A wire network of seven cells at flux 3/8 per square

1 2 2 ·
3 4 5 5
3 6 7 7

Equal digits mark the unit squares of one cell, and thin wires follow the cells' outlines. With f = 3/8 flux quanta per square, bound the lowest eigenvalue λ of (−i d/ds − a)², where a is the vector potential along a wire and junctions are Kirchhoff. In a superconductor, λ sets the Little–Parks shift of Tc.

Bounds are rounded outwards (lower ones down, upper ones up). Percentages come from the printed bounds.

From the picture's lower left corner, the junctions are at A(1, 3), B(0, 2), C(1, 2), D(2, 2), E(3, 2), F(1, 1), G(2, 1), H(4, 1), I(1, 0), J(2, 0). A ring of length P whose flux is δ from an integer costs at least (2πδ/P)². Share out each wire's kinetic energy among rings:

cells enclosed | wires | P | flux | level | share | share×level ≥
1 | AB AC BC | 4 | 3/8 | 9π²/256 | 1/10 | 0.0346
2 | AC AE CD DE | 6 | 3/4 | π²/144 | 3/10 | 0.0205
3 | BC BI CF FI | 6 | 3/4 | π²/144 | 1/2 | 0.0342
6 | FG FI GJ IJ | 4 | 3/8 | 9π²/256 | 1/10 | 0.0346
7 | GH GJ HJ | 6 | 3/4 | π²/144 | 2/5 | 0.0274
2, 5 | AC AE CD DG EH GH | 10 | 3/2 | π²/100 | 3/10 | 0.0296
5, 7 | DE DG EH GJ HJ | 8 | 3/2 | π²/64 | 1/5 | 0.0308
6, 7 | FG FI GH HJ IJ | 8 | 9/8 | π²/1024 | 1/10 | 0.0009
1, 2, 4 | AB AE BC CF DE DG FG | 10 | 3/2 | π²/100 | 1/5 | 0.0197
1, 3, 4 | AB AC BI CD DG FG FI | 10 | 3/2 | π²/100 | 1/10 | 0.0098
1, 3, 6 | AB AC BI CF FG GJ IJ | 10 | 3/2 | π²/100 | 1/10 | 0.0098
3, 4, 6 | BC BI CD DG GJ IJ | 8 | 3/2 | π²/64 | 1/10 | 0.0154
4, 5, 6 | CD CF DE EH FI GH GJ IJ | 10 | 3/2 | π²/100 | 1/10 | 0.0098
4, 6, 7 | CD CF DG FI GH HJ IJ | 10 | 3/2 | π²/100 | 1/10 | 0.0098
2, 3, 4, 5, 6, 7 | AC AE BC BI EH HJ IJ | 14 | 15/4 | π²/784 | 1/10 | 0.0012
1, 2, 3, 4, 5, 6, 7 | AB AE BI EH HJ IJ | 14 | 33/8 | π²/3136 | 1/10 | 0.0003

No wire's shares may exceed 1 in all, and each wire collects share×level from every ring through it. The phase θ is for later.

wire | cells beside it | ℓ | θ = 2πf∫x dy | share used | cost per probability
AB | 1 | 2 | 0 | 3/5 | 0.0346 + 0.0197 + 0.0098 + 0.0098 + 0.0003 = 0.0742
AC | 1, 2 | 1 | −3π/4 | 1 | 0.0346 + 0.0205 + 0.0296 + 0.0098 + 0.0098 + 0.0012 = 0.1055
AE | 2 | 3 | −9π/4 | 1 | 0.0205 + 0.0296 + 0.0197 + 0.0012 + 0.0003 = 0.0713
BC | 1, 3 | 1 | 0 | 1 | 0.0346 + 0.0342 + 0.0197 + 0.0154 + 0.0012 = 0.1051
BI | 3 | 3 | 0 | 1 | 0.0342 + 0.0098 + 0.0098 + 0.0154 + 0.0012 + 0.0003 = 0.0707
CD | 2, 4 | 1 | 0 | 1 | 0.0205 + 0.0296 + 0.0098 + 0.0154 + 0.0098 + 0.0098 = 0.0949
CF | 3, 4 | 1 | −3π/4 | 1 | 0.0342 + 0.0197 + 0.0098 + 0.0098 + 0.0098 = 0.0833
DE | 2, 5 | 1 | 0 | 4/5 | 0.0205 + 0.0308 + 0.0197 + 0.0098 = 0.0808
DG | 4, 5 | 1 | −3π/2 | 1 | 0.0296 + 0.0308 + 0.0197 + 0.0098 + 0.0154 + 0.0098 = 0.1151
EH | 5 | 2 | −3π | 4/5 | 0.0296 + 0.0308 + 0.0098 + 0.0012 + 0.0003 = 0.0717
FG | 4, 6 | 1 | 0 | 3/5 | 0.0346 + 0.0009 + 0.0197 + 0.0098 + 0.0098 = 0.0748
FI | 3, 6 | 1 | −3π/4 | 1 | 0.0342 + 0.0346 + 0.0009 + 0.0098 + 0.0098 + 0.0098 = 0.0991
GH | 5, 7 | 2 | 0 | 1 | 0.0274 + 0.0296 + 0.0009 + 0.0098 + 0.0098 = 0.0775
GJ | 6, 7 | 1 | −3π/2 | 1 | 0.0346 + 0.0274 + 0.0308 + 0.0098 + 0.0154 + 0.0098 = 0.1278
HJ | 7 | 3 | −3π | 1 | 0.0274 + 0.0308 + 0.0009 + 0.0098 + 0.0012 + 0.0003 = 0.0704
IJ | 6 | 1 | 0 | 4/5 | 0.0346 + 0.0009 + 0.0098 + 0.0154 + 0.0098 + 0.0098 + 0.0012 + 0.0003 = 0.0818

The cheapest wire bounds the whole, so λ ≥ 0.0704, set by HJ. From above, London's trial state has constant modulus. If its phase winds (0, 1, 1, 0, 1, 0, 1) times around the cells, its loop currents 2πj obey Kirchhoff's equations, with lengths as resistances and winding − flux as the source:

4j₁ − j₂ − j₃ = −3/8
−j₁ + 6j₂ − j₄ − j₅ = 1 − 3/4
−j₁ + 6j₃ − j₄ − j₆ = 1 − 3/4
−j₂ − j₃ + 4j₄ − j₅ − j₆ = −3/8
−j₂ − j₄ + 6j₅ − 2j₇ = 1 − 3/4
−j₃ − j₄ + 4j₆ − j₇ = −3/8
−2j₅ − j₆ + 6j₇ = 1 − 3/4

Thus j ≈ (−0.0935, 0.0132, −0.0123, −0.1136, 0.0364, −0.1166, 0.0344), and Σj×(right side) ≈ 0.1393. Times 4π², over the total length 25, this gives λ ≤ 0.2200. The windings (0, 1, 1, 0, 1, 1, 0) give the next-lowest value, 0.3488.

Solving on each wire gives an exact count. The levels below k² number Σ⌊kℓ/π⌋ plus the negative pivots of the Hermitian matrix with diagonal Σ cot kℓ and off-diagonals −Σexp(iθ)/sin kℓ.

Here every kℓ is below π, so only the pivots count.

k | pivots, A to J | count
0.4049 | 3.66, 3.14, 6.32, 5.98, 2.05, 5.62, 5.40, 0.813, 2.29, 0.0079 | 0
0.405 | 3.66, 3.13, 6.32, 5.98, 2.05, 5.62, 5.40, 0.811, 2.28, −0.0011 | 1

The count gives 0.163944 ≤ λ ≤ 0.164025. The rings reach 43% of that upper bound, and London's exceeds it by 34%.

The three methods at this and other fields:

flux f | rings' bound, best shares | λ | London's bound | windings
1/12 | 0.0583 | 0.0929 to 0.0930 | 0.101 | (0, 0, 0, 0, 0, 0, 0)
1/6 | 0.0889 | 0.210 to 0.211 | 0.260 | (0, 0, 1, 0, 1, 0, 0)
1/4 | 0.113 | 0.207 to 0.208 | 0.244 | (0, 1, 1, 0, 0, 0, 1)
1/3 | 0.0741 | 0.187 to 0.188 | 0.222 | (0, 1, 1, 0, 1, 0, 1)
3/8 | 0.0753 | 0.163944 to 0.164025 | 0.220 | (0, 1, 1, 0, 1, 0, 1)
5/12 | 0.0675 | 0.163 to 0.164 | 0.269 | (0, 1, 1, 0, 1, 0, 1)
1/2 | 0.0777 | 0.129 to 0.130 | 0.266 | (0, 1, 1, 1, 1, 0, 1)